Density-matrix bounds for formaldehyde oxide (H₂COO) as C–O1–O2 bends, (8e, 8o)

The model geometry is planar Cs, with these bond lengths in Å: C–O1 1.26; O1–O2 1.30; C–H1 1.09; C–H2 1.08. Angles: O2–O1–C 121°, H1–C–O1 119°, H2–C–O1 116°. Dihedral: H1–C–O1–O2 0°. From there the angle C–O1–O2 is set to θ = 90°, 105°, 120°, 135°, 150°, 165° and 180°, the two arms turning rigidly in the molecular plane. At each point H is the Coulomb Hamiltonian of 8 electrons in the 8 natural orbitals of a ¹A′ CASSCF/cc-pVDZ solution, with 8 inner orbitals (7 a′, 1 a″) kept full. This finite model is defined by its integrals in double precision, and its lower bounds say nothing about the continuum.

Orbitals at 120° (Cs labels; main atomic weights):
1 (a′): σ(C–H2); H2 1s 38%, C 2p 32%
2 (a′): σ(C–O1); O1 2p 55%, C 2p 29%
3 (a′): σ(O1–O2); O1 2p 49%, O2 2p 38%
4 (a″): π(C–O1); O1 2p 62%, C 2p 36%
5 (a″): π*(C–O1); C 2p 58%, O1 2p 30%
6 (a′): σ*(O1–O2); O2 2p 50%, O1 2p 19%, non-valence 10%
7 (a′): σ*(C–O1); C 2p 27%, C 2s 26%, O1 2p 25%
8 (a′): σ*(C–H2); H2 1s 53%, C 2p 32%

E(θ) is H's lowest singlet eigenvalue, in millihartree (mEh) from −188.559 hartree. The correlation energy will mean its depth below the restricted Hartree–Fock solution of H that is reached from Φ, the closed-shell determinant of these orbitals with most weight in that state. How do the lower bounds hold up along this path, and do MP2 or coupled cluster fall below them?

Energy bounds are rounded outwards (lower ones down, upper ones up), and MP2, CCSD and CCSD(T) energies towards E. The bounds' gaps, and the percentages that follow, come from the printed numbers.

⟨H⟩ is linear in the one- and two-electron density matrices (the moments), so its minimum under conditions that every state obeys is a lower bound, here certified in interval arithmetic. The minimizing moments are called the optimum. With annihilators a, occupations n = a†a and their total N, ⟨B†B⟩ ≥ 0 for any linear combination B of monomials aa (D), a†a† (Q) or a†a (G). For aaa (T1) or a†aa (T2), the three-electron terms cancel in ⟨B†B + BB†⟩ ≥ 0. The moments are spin-invariant, and obey the sum rules ⟨X(N − 8)⟩ = ⟨XS_z⟩ = 0 for X = 1 or a†a.

Full CI gives the trial state Ψ (¹A′), which is numerically exact, so the gaps below are the lower bounds' own slack.
θ | natural occupations | weight of Φ | correlation energy | E ≤
90° | 1.98 1.97 1.97 1.93 0.07 0.03 0.03 0.02 | 0.93 | 144 | −78.552
105° | 1.98 1.98 1.97 1.93 0.07 0.03 0.03 0.02 | 0.93 | 142 | −130.302
120° | 1.98 1.98 1.97 1.93 0.07 0.03 0.03 0.02 | 0.93 | 140 | −140.067
135° | 1.98 1.98 1.97 1.93 0.07 0.03 0.02 0.02 | 0.93 | 138 | −127.429
150° | 1.98 1.98 1.97 1.93 0.07 0.03 0.02 0.02 | 0.93 | 135 | −103.878
165° | 1.98 1.98 1.97 1.93 0.07 0.03 0.02 0.02 | 0.93 | 131 | −79.664
180° | 1.99 1.98 1.97 1.93 0.07 0.02 0.02 0.02 | 0.93 | 127 | −66.577

Lower bounds, with each gap as a share of the correlation energy:
θ | DQ | DQG | DQG+T1 | DQG+T1+T2
90° | −865 (546%) | −89.31 (7.5%) | −82.17 (2.5%) | −79.126 (0.40%)
105° | −977 (596%) | −141.21 (7.7%) | −133.75 (2.4%) | −130.842 (0.38%)
120° | −1023 (631%) | −151.24 (8.0%) | −143.45 (2.4%) | −140.584 (0.37%)
135° | −1026 (651%) | −138.94 (8.3%) | −130.82 (2.5%) | −127.932 (0.36%)
150° | −993 (659%) | −115.81 (8.8%) | −107.30 (2.5%) | −104.363 (0.36%)
165° | −917 (639%) | −92.19 (9.6%) | −83.07 (2.6%) | −80.118 (0.35%)
180° | −775 (558%) | −81.09 (11%) | −70.28 (2.9%) | −67.006 (0.34%)
mean seconds | 0.1 | 0.2 | 0.5 | 4.0

Next is the DQG optimum, uncertified. An eigenvalue is the least value of a condition's mean square over B with coefficients of norm 1 (– if above −10⁻⁵).
θ | DQG gap | largest difference from Ψ's occupations | T1 eigenvalue | T2 eigenvalue | gap closed by T1
90° | 10.758 | 0.010 | −0.0061 | −0.0086 | 66%
105° | 10.908 | 0.0097 | −0.0057 | −0.0079 | 68%
120° | 11.173 | 0.0097 | −0.0054 | −0.0077 | 70%
135° | 11.511 | 0.0097 | −0.0054 | −0.0079 | 71%
150° | 11.932 | 0.0098 | −0.0055 | −0.0088 | 71%
165° | 12.526 | 0.0098 | −0.0060 | −0.0092 | 73%
180° | 14.513 | 0.011 | −0.0058 | −0.0088 | 74%

At 120°, Ψ has the leading weights |22220000⟩ 0.931, |22202000⟩ 0.024, |22020200⟩ 0.0087 (digits are occupations of that point's natural orbitals, in order). The DQG optimum violates T2, for example on orbitals 2 [σ(C–O1)], 3 [σ(O1–O2)], 6 [σ*(O1–O2)] and 7 [σ*(C–O1)]. Take B₁ = a†₇↓a₆↑a₃↑ and B₂ = a†₃↓a₃↑a₂↑ (braces are anticommutators).
rounded mean of | Ψ | DQG
{B₁†, B₁} = n₃↑n₆↑(1−n₇↓) + (1−n₃↑)(1−n₆↑)n₇↓ = n₇↓ + n₃↑n₆↑ − n₃↑n₇↓ − n₆↑n₇↓ | 0.0033 | 0.0025
{B₂†, B₂} = n₂↑n₃↑(1−n₃↓) + (1−n₂↑)(1−n₃↑)n₃↓ | 0.0035 | 0.0016
{B₁†, B₂} = −[n₃↑ + (1−n₃↑)]a†₃↓a†₆↑a₇↓a₂↑ = −a†₃↓a†₆↑a₇↓a₂↑ | 0.0016 | 0.0033
In the last column the cross term's size exceeds the Cauchy–Schwarz limit √(0.0025×0.0016) = 0.0020. For B = B₁ − B₂, ⟨B†B + BB†⟩ = 0.0025 + 0.0016 − 2×0.0033 = −0.0025, against 0.0036 in Ψ. Alone, this 2×2 block gives E ≥ −151.18, closing 0.5% of the gap.

That optimum also violates T1, for example on orbitals 1 [σ(C–H2)], 4 [π(C–O1)] and 5 [π*(C–O1)]. Take B₁ = a₄↑a₁↓a₁↑ and B₂ = a₅↓a₅↑a₄↑.
rounded mean of | Ψ | DQG
{B₁†, B₁} = n₁↑n₁↓n₄↑ + (1−n₁↑)(1−n₁↓)(1−n₄↑) = 1 − n₁↑ − n₁↓ − n₄↑ + n₁↑n₁↓ + n₁↑n₄↑ + n₁↓n₄↑ | 0.9565 | 0.9571
{B₂†, B₂} = n₄↑n₅↑n₅↓ + (1−n₄↑)(1−n₅↑)(1−n₅↓) | 0.0007 | 0.0003
{B₁†, B₂} = [n₄↑ + (1−n₄↑)]a†₁↑a†₁↓a₅↓a₅↑ = a†₁↑a†₁↓a₅↓a₅↑ | −0.0131 | −0.0355
In the last column the cross term's size exceeds the Cauchy–Schwarz limit √(0.9571×0.0003) = 0.0169. For B = B₁ + 18B₂, ⟨B†B + BB†⟩ = 0.9571 + 324×0.0003 − 36×0.0355 = −0.2237, against 0.7117 in Ψ. Alone, this 2×2 block gives E ≥ −151.21, closing 0.3% of the gap.

At 180°, where the DQG gap is largest in mEh, Ψ has the leading weights |22220000⟩ 0.933, |22202000⟩ 0.028, |22111010⟩ 0.0055. The DQG optimum violates T1, for example on orbitals 3 [σ(C–O1, O1–O2)], 6 [σ*(O1–O2)], 7 [σ*(C–O1, C–H2)] and 8 [σ*(C–H2)]. Take B₁ = a₈↑a₆↓a₃↑ and B₂ = a₇↑a₆↓a₃↑.
rounded mean of | Ψ | DQG
{B₁†, B₁} = n₃↑n₆↓n₈↑ + (1−n₃↑)(1−n₆↓)(1−n₈↑) = 1 − n₃↑ − n₆↓ − n₈↑ + n₃↑n₆↓ + n₃↑n₈↑ + n₆↓n₈↑ | 0.0056 | 0.0032
{B₂†, B₂} = n₃↑n₆↓n₇↑ + (1−n₃↑)(1−n₆↓)(1−n₇↑) | 0.0024 | 0.0003
{B₁†, B₂} = [n₃↑n₆↓ − (1−n₃↑)(1−n₆↓)]a†₈↑a₇↑ = −(1 − n₃↑ − n₆↓)a†₈↑a₇↑ | −0.0021 | −0.0023
In the last column the cross term's size exceeds the Cauchy–Schwarz limit √(0.0032×0.0003) = 0.0010. For B = B₁ + 2B₂, ⟨B†B + BB†⟩ = 0.0032 + 4×0.0003 − 4×0.0023 = −0.0048, against 0.0068 in Ψ. Alone, this 2×2 block gives E ≥ −81.01, closing 0.6% of the gap.

That optimum also violates T2, for example on orbitals 3 [σ(C–O1, O1–O2)], 4 [π(C–O1)], 5 [π*(C–O1)], 6 [σ*(O1–O2)] and 7 [σ*(C–O1, C–H2)]. Take B₁ = a†₄↓a₇↑a₆↑ and B₂ = a†₅↓a₆↑a₃↑.
rounded mean of | Ψ | DQG
{B₁†, B₁} = (1−n₄↓)n₆↑n₇↑ + n₄↓(1−n₆↑)(1−n₇↑) = n₄↓ − n₄↓n₆↑ − n₄↓n₇↑ + n₆↑n₇↑ | 0.9458 | 0.9473
{B₂†, B₂} = n₃↑(1−n₅↓)n₆↑ + (1−n₃↑)n₅↓(1−n₆↑) | 0.0051 | 0.0016
{B₁†, B₂} = −[n₆↑ + (1−n₆↑)]a†₅↓a†₇↑a₄↓a₃↑ = −a†₅↓a†₇↑a₄↓a₃↑ | 0.0417 | 0.0510
In the last column the cross term's size exceeds the Cauchy–Schwarz limit √(0.9473×0.0016) = 0.0389. For B = B₁ − 14B₂, ⟨B†B + BB†⟩ = 0.9473 + 196×0.0016 − 28×0.0510 = −0.1671, against 0.7778 in Ψ. Alone, this 2×2 block gives E ≥ −81.06, closing 0.2% of the gap.

MP2, CCSD (iterated from the CISD amplitudes) and CCSD(T) are floating-point values for the same H, on the restricted Hartree–Fock solution that Φ relaxes to.
θ | HOMO–LUMO gap (hartree) | MP2 | CCSD | CCSD(T)
90° | 0.82 | −62.2 | −77.13 | −77.64
105° | 0.82 | −112.3 | −129.12 | −129.48
120° | 0.82 | −121.1 | −139.00 | −139.31
135° | 0.81 | −107.9 | −126.41 | −126.72
150° | 0.81 | −84.2 | −102.86 | −103.20
165° | 0.81 | −60.1 | −78.66 | −79.03
180° | 0.79 | −44.5 | −65.64 | −66.05
All the values shown lie above the upper bounds, and so above E.

One point's lower bound and another's upper bound enclose E(180°) − E(120°), which the trial energies put at 73.49.
conditions | at least | at most | width over that
DQG | −81.09 − (−140.067) = 58.977 | −66.577 − (−151.24) = 84.663 | 35%
DQG+T1 | −70.28 − (−140.067) = 69.787 | −66.577 − (−143.45) = 76.873 | 9.6%
DQG+T1+T2 | −67.006 − (−140.067) = 73.061 | −66.577 − (−140.584) = 74.007 | 1.3%
DQG+T1 proves that 120° is the lowest of these points in this orbital space, whereas DQG cannot rule out 105°.